A trapped particle with a non-parabolic dispersion

(a) A particle on the line has the energy K + 4x², with ħ = 1 and K = 4p⁴ + p, where p is its momentum. Enclose its lowest level, written 4E₀.
(b) As in (a), with K = 4p⁴ + 8p.
(c) As in (a), with K = 4p⁴ + 36p.

Bounds are rounded outwards (lower ones down, upper ones up). Gaps and percentages come from the rounded numbers as printed.

(a) In momentum space the trap acts as the kinetic energy and K as the potential. Renaming p as x and dividing by 4 gives H = −d²/dx² + V. Here V = x⁴ + x/4.

For real W(x), integrating ‖ψ′ + Wψ‖² by parts gives H = A†A + U, with A = d/dx + W and U = V + W′ − W². As A†A ≥ 0, E₀ ≥ inf U, and a number lies under U if the difference can be written with no negative term.

With W = ax, U = x⁴ − a²x² + x/4 + a, and inf U is largest near a = 0.944. For W = x,
  W′ = 1 and W² = x²
  U = x⁴ − x² + x/4 + 1
  U − 9/16 = x⁴ − x² + x/4 + 7/16 = (x² − 7/12)² + (1/6)(x + 3/4)² + 1/288 ≥ 0
so E₀ ≥ 9/16 > 0.562.

With W = bx + a, U = x⁴ − b²x² + (1/4 − 2ab)x + b − a², and inf U is largest near a = 0.124 and b = 1.01. For W = x + 1/8,
  W′ = 1 and W² = x² + x/4 + 1/64
  U = x⁴ − x² + 63/64
  U − 47/64 = x⁴ − x² + 1/4 = (x² − 1/2)² ≥ 0
so E₀ ≥ 47/64 > 0.734.

Upper bound. The mean energy of any trial state is at least E₀. Take ψ = φ = e^(−3x²/4), so that ψ′/φ = −3x/2. Averaging over the normalized φ², x is Gaussian with mean 0 and variance 1/3, so ⟨x⟩ = 0, ⟨x²⟩ = 1/3 and ⟨x⁴⟩ = 1/3. Then
  kinetic = ⟨9x²/4⟩ = 3/4
  potential = ⟨x⁴ + x/4⟩ = 1/3
and E₀ ≤ 3/4 + 1/3 = 13/12 < 1.084.

So 0.734 ≤ E₀ ≤ 1.084, a gap of 31% of the zero-point energy (1.13). Numerically (uncertified) E₀ ≈ 1.0521. On the same scale the lower bounds 0.562 and 0.734 miss it by 43% and 28%, and the upper by 2.8%.

(b) Here V = x⁴ + 2x.

With W = ax², U = (1 − a²)x⁴ + (2a + 2)x, and inf U is largest near a = −1.00. For W = −x²,
  W′ = −2x and W² = x⁴
  U = 0
so E₀ ≥ 0.

With W = kx² + bx + a, U = (1 − k²)x⁴ − 2bkx³ − (2ak + b²)x² + (−2ab + 2k + 2)x + b − a², and inf U is largest near a = 0.634, b = 0.832 and k = −0.593. For W = −2x²/3 + 3x/4 + 7/12,
  W′ = 3/4 − 4x/3 and W² = 4x⁴/9 − x³ − 31x²/144 + 7x/8 + 49/144
  U = 5x⁴/9 + x³ + 31x²/144 − 5x/24 + 59/144
  U − 3/8 = 5x⁴/9 + x³ + 31x²/144 − 5x/24 + 5/144 = (x − 1/5)²[(5/9)(x + 11/10)² + 91/22800] + (49/8550)(x + 81/70)² ≥ 0
so E₀ ≥ 3/8 = 0.375.

Upper bound. Take ψ = φ = e^(−(x + 1/2)²), so that ψ′/φ = −2x − 1. Averaging over the normalized φ², x is Gaussian with mean −1/2 and variance 1/4, so ⟨x⟩ = −1/2, ⟨x²⟩ = 1/2 and ⟨x⁴⟩ = 5/8. Then
  kinetic = ⟨4x² + 4x + 1⟩ = 2 − 2 + 1 = 1
  potential = ⟨x⁴ + 2x⟩ = 5/8 − 1 = −3/8
and E₀ ≤ 1 − 3/8 = 5/8 = 0.625.

So 0.375 ≤ E₀ ≤ 0.625, a gap of 14% of the zero-point energy (1.75). Numerically (uncertified) E₀ ≈ 0.5621. On the same scale the lower bounds 0.000 and 0.375 miss it by 32% and 11%, and the upper by 3.6%.

(c) Here V = x⁴ + 9x.

With W = ax², U = (1 − a²)x⁴ + (2a + 9)x, and inf U is largest near a = −0.407. For W = −x²/2,
  W′ = −x and W² = x⁴/4
  U = 3x⁴/4 + 8x
  U + 25/3 = 3x⁴/4 + 8x + 25/3 = (3/4)(x² − 2)² + 3(x + 4/3)² ≥ 0
so E₀ ≥ −25/3 > −8.34.

With W = bx² + a, U = (1 − b²)x⁴ − 2abx² + (2b + 9)x − a², and inf U is largest near a = 1.45 and b = −1.00. For W = 3/2 − x²,
  W′ = −2x and W² = x⁴ − 3x² + 9/4
  U = 3x² + 7x − 9/4
  U + 19/3 = 3x² + 7x + 49/12 = 3(x + 7/6)² ≥ 0
so E₀ ≥ −19/3 > −6.34.

Upper bound. Take ψ = φ = e^(−3(x + 7/6)²/2), so that ψ′/φ = −3x − 7/2. Averaging over the normalized φ², x is Gaussian with mean −7/6 and variance 1/6, so ⟨x⟩ = −7/6, ⟨x²⟩ = 55/36 and ⟨x⁴⟩ = 4273/1296. Then
  kinetic = ⟨9x² + 21x + 49/4⟩ = 55/4 − 49/2 + 49/4 = 3/2
  potential = ⟨x⁴ + 9x⟩ = 4273/1296 − 21/2 = −9335/1296
and E₀ ≤ 3/2 − 9335/1296 = −7391/1296 < −5.70.

So −6.34 ≤ E₀ ≤ −5.70, a gap of 21% of the zero-point energy (3.11). Numerically (uncertified) E₀ ≈ −5.739. On the same scale the lower bounds −8.34 and −6.34 miss it by 84% and 19%, and the upper by 1.3%.